15 spin-polarized electrons on Haldane's sphere at 2l = 42 with Coulomb repulsion in graphene's n = 1 level

N = 15 spin-polarized electrons share the 43 orbitals of one Landau level on a sphere, a finite shell with l = 21. That is the value 2l = 3 N − 3 of Laughlin's ν = 1/3 state. With n_m the number of pairs of angular momentum 2l − m (m odd), and Haldane's pseudopotentials V_m as coefficients,
H = 0.5159 n₁ + 0.3117 n₃ + 0.2415 n₅ + 0.2062 n₇ + 0.184 n₉ + 0.1686 n₁₁ + 0.1572 n₁₃ + 0.1484 n₁₅ + 0.1414 n₁₇ + 0.1357 n₁₉ + 0.1311 n₂₁ + 0.1273 n₂₃ + 0.1241 n₂₅ + 0.1215 n₂₇ + 0.1193 n₂₉ + 0.1175 n₃₁ + 0.116 n₃₃ + 0.1149 n₃₅ + 0.114 n₃₇ + 0.1135 n₃₉ + 0.1131 n₄₁.
These are the rounded values for 1/r (in units of e²/εℓ) in graphene's n = 1 level (equal parts of n = 0 and n = 1), with r the chord in magnetic lengths ℓ and radius √(41/2). There is no neutralizing background. Bound the ground-state energy E.

Bounds are rounded outwards (lower ones down, upper ones up), and the certificate's constant down. Gaps come from the printed numbers.

The 21 numbers n_m ≥ 0 sum to 105. Spread evenly over the pair states they give 21.526, the mean energy of all 1.5×10¹¹ states. The occupations 1000000011111100000000000011111100000000110 of the L_z orbitals give E ≤ 19.829. An unrestricted determinant (0.4 s) gives E ≤ 19.462. Gaps to the best upper bound are given as shares of the 2.064 gained below that mean.

Minimizing ⟨H⟩ over mean n_m, under conditions that every state obeys, bounds E from below. The rank-k density multipole has the square G_k = 15 + 2 Σ R_k(m) n_m ≥ 0, where the 6j symbol in R_k(m) = 43(−1)^m{21 21 42−m; 21 21 k} makes it a polynomial in x = (42 − m)(43 − m)/924 − 1: R₁ = x, R₂ = (924 x² + x − 308)/615.
With G₁ alone, the minimum 16.408 has n₁₃ ≈ 93.95 and n₁₅ = 210/19, where R₁ ≈ −0.058, −0.182 and G₁ = 0. Dually, with rounded multipliers, every V_m ≥ 0.1613 + 0.0713 R₁, and Σ R_k n_m ≥ −7.5, so E ≥ 105·0.1613 − 7.5·0.0713 ≥ 16.401.
With G₁ and G₂ alone, the minimum 17.677 has n₇ ≈ 8.30, n₉ ≈ 70.92 and n₄₁ ≈ 25.77, where R₂ ≈ −0.302, −0.431, 0.994 and G₁ = G₂ = 0. Dually, again with rounded multipliers, every V_m ≥ 0.1793 + 0.1103 R₁ + 0.0441 R₂, so E ≥ 105·0.1793 − 7.5·0.1544 ≥ 17.668.
With G₁, …, G₃ alone, the minimum 18.451 has n₅ ≈ 22.90, n₇ ≈ 32.20, n₂₃ ≈ 27.75 and n₂₅ ≈ 22.15, where R₃ ≈ −0.429, −0.428, 0.375, 0.257 and G₁ = G₂ = G₃ = 0.
With G₁, …, G₄ alone, the minimum 18.652 has n₅ ≈ 43.31, n₇ ≈ 0.0943, n₁₇ ≈ 10.45, n₁₉ ≈ 40.34 and n₄₁ ≈ 10.81, where R₄ ≈ −0.331, −0.053, 0.084, −0.114, 0.978 and G₁ = G₂ = G₃ = G₄ = 0.
Each row gives the bound, and the multipole that its minimum violates most, both from unrounded n_m.
conditions | E ≥ | gap | worst multipole | time
G_k, k ≤ 1 | 16.408 | 148% | G₂ = −88 | <1 ms
G_k, k ≤ 2 | 17.677 | 86% | G₃ = −86 | 1 ms
G_k, k ≤ 3 | 18.451 | 49% | G₄ = −45 | 1 ms
G_k, k ≤ 4 | 18.652 | 39% | G₁₁ = −37 | 2 ms
G_k, k ≤ 5 | 18.780 | 33% | G₉ = −13 | 2 ms
G_k, k ≤ 6 | 18.780 | 33% | G₉ = −13 | 3 ms
G_k, k ≤ 8 | 18.780 | 33% | G₉ = −13 | 3 ms
G_k, k ≤ 10 | 18.786 | 33% | G₁₈ = −16 | 6 ms
G_k, k ≤ 12 | 18.786 | 33% | G₁₈ = −16 | 9 ms
G_k, k ≤ 16 | 18.786 | 33% | G₁₈ = −16 | 20 ms
G_k, k ≤ 20 | 18.794 | 32% | G₂₁ = −6.6 | 40 ms
G_k, k ≤ 28 | 18.797 | 32% | G₃₂ = −0.88 | 0.2 s
G_k, k ≤ 42 | 18.798 | 32% | all ≥ 0 | 0.2 s
Onsager's choice, subtracting the potential's own multipole expansion, gives 18.190 (gap 62%).

A rounded certificate for the full linear program subtracts
0.0806 G₁ + 0.0547 G₂ + 0.0315 G₃ + 0.014 G₄ + 0.0041 G₅ + 0.0006 G₉ + 0.0007 G₁₇ + 0.0014 G₁₈ + 0.0014 G₁₉ + 0.0014 G₂₀ + 0.0006 G₂₁ + 0.0002 G₃₂
from H, leaving the constant −2.868000 and pair energies ≥ 0.206246. So E ≥ 105·0.206246 − 2.868000 ≥ 18.787. The best trial state's excess of 0.675 over that sits, by unrounded values, in n₁ (31%), G₃ (18%), G₂ (16%), G₄ (12%), G₁ (8%) and G₅ (5%), with the other 10% in smaller terms. The unrounded certificate, which isn't printed, proves the stronger 18.798.

For cubic O, O†O + OO† has no three-body part, so it constrains the n_m too. Its positivity for O = a†a†a† (T1: 59 blocks up to 7×7, 0.1 s) leaves the bound as it is. Adding O = a†a†a (T2: 63 blocks up to 21×21, 0.8 s) gives 18.954 (gap 25%). In all, 18.954 ≤ E ≤ 19.462, with the lower bound from the run with T2, whose own certificate isn't printed.

The mean n_m for m ≤ 19 at each optimum, and the structure factor from all the unrounded n_m (uncertified):
m | x | spread evenly | linear program | + T1, T2 | best trial
1 | 0.86 | 9.65 | 0 | 0.00 | 2.52
3 | 0.69 | 9.19 | 6.19 | 13.01 | 10.76
5 | 0.52 | 8.72 | 30.28 | 13.94 | 13.35
7 | 0.36 | 8.26 | 3.18 | 8.52 | 8.63
9 | 0.21 | 7.79 | 0 | 5.57 | 5.15
11 | 0.07 | 7.33 | 1.67 | 5.69 | 5.42
13 | −0.06 | 6.86 | 2.89 | 6.87 | 7.39
15 | −0.18 | 6.40 | 18.00 | 7.59 | 8.61
17 | −0.30 | 5.93 | 11.22 | 7.43 | 8.06
19 | −0.40 | 5.47 | 10.09 | 6.53 | 6.36
G_k/15 for k = 1, …, 12, linear program: 0, 0, 0, 0, 0, 1.39, 4.21, 0.25, 0, 0.76, 0.31, 1.28.
+ T1, T2: 0.00, 0.01, 0.05, 0.16, 0.44, 1.44, 1.76, 1.29, 1.10, 1.00, 0.94, 0.88.
Best trial: 0.05, 0.13, 0.25, 0.38, 0.50, 1.09, 1.87, 0.88, 0.86, 0.88, 0.90, 0.87.

Adding ⟨H⟩ ≤ 19.462 and extremizing each quantity proves that every ground state has ⟨n₁⟩ ≤ 4.71, 1.81 ≤ ⟨n₃⟩ ≤ 21.37, 2.23 ≤ ⟨G₇⟩ ≤ 46.82 and G₁ ≤ 6.23. As L(L + 1) = 462 G₁, its angular momentum is L ≤ 53, out of a possible 210.